The π–π dispersion coefficient between chlorobenzene and silabenzene

Chlorobenzene, C₆H₅Cl, is the planar ring C(Cl)–CH–CH–CH–CH–CH, numbered 1 to 6 in that order, with Cl7 on C1. The ring atoms lie on a circle in the yz plane, with z pointing from its centre to C1 and numbers increasing from +z towards +y, and outside bonds are radial. Its bonds, and their symmetric copies, are C1–C2 = 1.40, C2–C3 = 1.40, C3–C4 = 1.40, C1–Cl7 = 1.75 and C–H = 1.09 Å. It is described by 8 π electrons (50 more are frozen) in 7 orbitals: π₁² π₂² π₃² π₄² of Hartree–Fock (RHF) in cc-pVDZ, and the 3 virtual π combinations closest to the STO-3G space.

Silabenzene, C₅H₆Si, is the planar ring SiH–CH–CH–CH–CH–CH, numbered 1 to 6 in that order. The ring atoms lie on a circle in the yz plane, with z pointing from its centre to Si1 and numbers increasing from +z towards +y, and outside bonds are radial. Its bonds, and their symmetric copies, are Si1–C2 = 1.77, C2–C3 = 1.40, C3–C4 = 1.40, Si–H = 1.48 and C–H = 1.09 Å. It is described by 6 π electrons (44 more are frozen) in 6 orbitals: π₁² π₂² π₃² of Hartree–Fock (RHF) in cc-pVDZ, and the 3 virtual π combinations closest to the STO-3G space.

Each is in the lowest totally symmetric singlet state of its Coulomb Hamiltonian, whose rounded integrals define a finite-basis problem. Let s and ω be the squared transition dipoles along an axis i and the excitation energies of chlorobenzene, s′ and ω′ those of silabenzene along j, and X_ij = Σss′/(ω + ω′). Bound the dispersion energy −C₆/R⁶ in atomic units from moments of the two spectra. Bounds are rounded outwards. Widths are taken from the printed bounds; other table entries, intermediate steps and diagnostics use unrounded values.

As exceptions, the intervals for C₆, the geometric mean and Tang's rule come from other printed intervals. So does any percentage after “at least”, which is rounded down.

In each energy, 1/(ω + ω′) has derivatives of alternating sign. So Gauss's rule from k Lanczos steps (a₁ is the mean ω, b₁ its spread) bounds X from below, and Radau's, with one more line at the gap Δ, from above. The ground states and gaps come from untimed diagonalizations, and are then verified. Each row gives a spectrum's main excitation, its moments, and both rules as strengths at energies (π orbitals give no dipole along x):
spectrum | largest part | Δ | Σs | a₁ | b₁ | Radau, k = 1 | a₂ | Gauss, k = 2
chlorobenzene, z | 50% π₄ → π₅ | 0.373 | 5.085 | 0.4264 | 0.0649 | 3.030 at 0.3730, 2.054 at 0.5053 | 0.9156 | 5.000 at 0.4180, 0.085 at 0.9240
chlorobenzene, y | 46% π₃ → π₅ | 0.239 | 4.412 | 0.4377 | 0.0673 | 0.454 at 0.2390, 3.958 at 0.4605 | 0.8995 | 4.324 at 0.4281, 0.088 at 0.9091
silabenzene, z | 53% π₃ → π₄ | 0.321 | 5.416 | 0.3928 | 0.0814 | 3.046 at 0.3210, 2.371 at 0.4851 | 0.6849 | 5.074 at 0.3717, 0.343 at 0.7060
silabenzene, y | 54% π₃ → π₅ | 0.229 | 4.829 | 0.4034 | 0.0630 | 0.557 at 0.2290, 4.272 at 0.4262 | 0.7556 | 4.688 at 0.3925, 0.141 at 0.7665

The gaps alone give X_zz ≤ 5.085×5.416/(0.373 + 0.321) ≈ 39.7, and the means give X_zz ≥ 5.085×5.416/(0.4264 + 0.3928) ≈ 33.6. The two-line Radau spectra give X_zz ≤ 3.030×3.046/0.6940 + 3.030×2.371/0.8581 + 2.054×3.046/0.8263 + 2.054×2.371/0.9904 ≈ 34.2, and the Gauss ones X_zz ≥ 5.000×5.074/0.7897 + 5.000×0.343/1.1240 + 0.085×5.074/1.2957 + 0.085×0.343/1.6300 ≈ 34.0. Averaged over orientations, C₆ = ⅔(X_zz + X_zy + X_yz + X_yy).
k | Lanczos ms | X_zz | X_zy | X_yz | X_yy | C₆ | width/middle
1 | 0.7 | [33.61, 34.17] | [29.58, 29.99] | [28.77, 29.31] | [25.32, 25.73] | [78.1, 79.5] | 1.8%
2 | 1 | [34.000, 34.025] | [29.822, 29.841] | [29.105, 29.128] | [25.535, 25.552] | [78.974, 79.031] | 0.072%
3 | 1 | [34.0191, 34.0209] | [29.8354, 29.8374] | [29.1212, 29.1229] | [25.5463, 25.5480] | [79.0146, 79.0195] | 0.0062%

From k = 2, taking only chlorobenzene to k = 3 closes 27% of the unrounded width, and taking only silabenzene there closes 65%.

At a fixed orientation, the pair of axes along the separation (listed first) counts four times and each transverse pair once. For example:
axes of chlorobenzene | parallel axes of silabenzene | C₆ | k = 3
x, y, z | x, y, z | X_yy + X_zz | [59.5654, 59.5689]
x, y, z | x, z, y | X_yz + X_zy | [58.9566, 58.9603]
x, y, z | z, x, y | X_zy | [29.8354, 29.8374]
x, y, z | y, x, z | X_zz | [34.0191, 34.0209]
z, x, y | x, y, z | X_yz | [29.1212, 29.1229]
z, x, y | x, z, y | X_yy | [25.5463, 25.5480]
z, x, y | z, x, y | X_yy + 4X_zz | [161.622, 161.632]

With up to 14 steps, the like pairs' coefficients are C in [70.193, 70.194] (chlorobenzene) and C′ in [89.146, 89.147] (silabenzene). Their geometric mean, [79.103, 79.105], is an upper bound by Cauchy–Schwarz, and is at least 0.10% too high. With the mean polarizabilities α in [14.844, 14.845] and α′ in [17.594, 17.595], Tang's rule 2CC′/(Cα′/α + C′α/α′) gives [79.003, 79.005], at least 0.012% too low.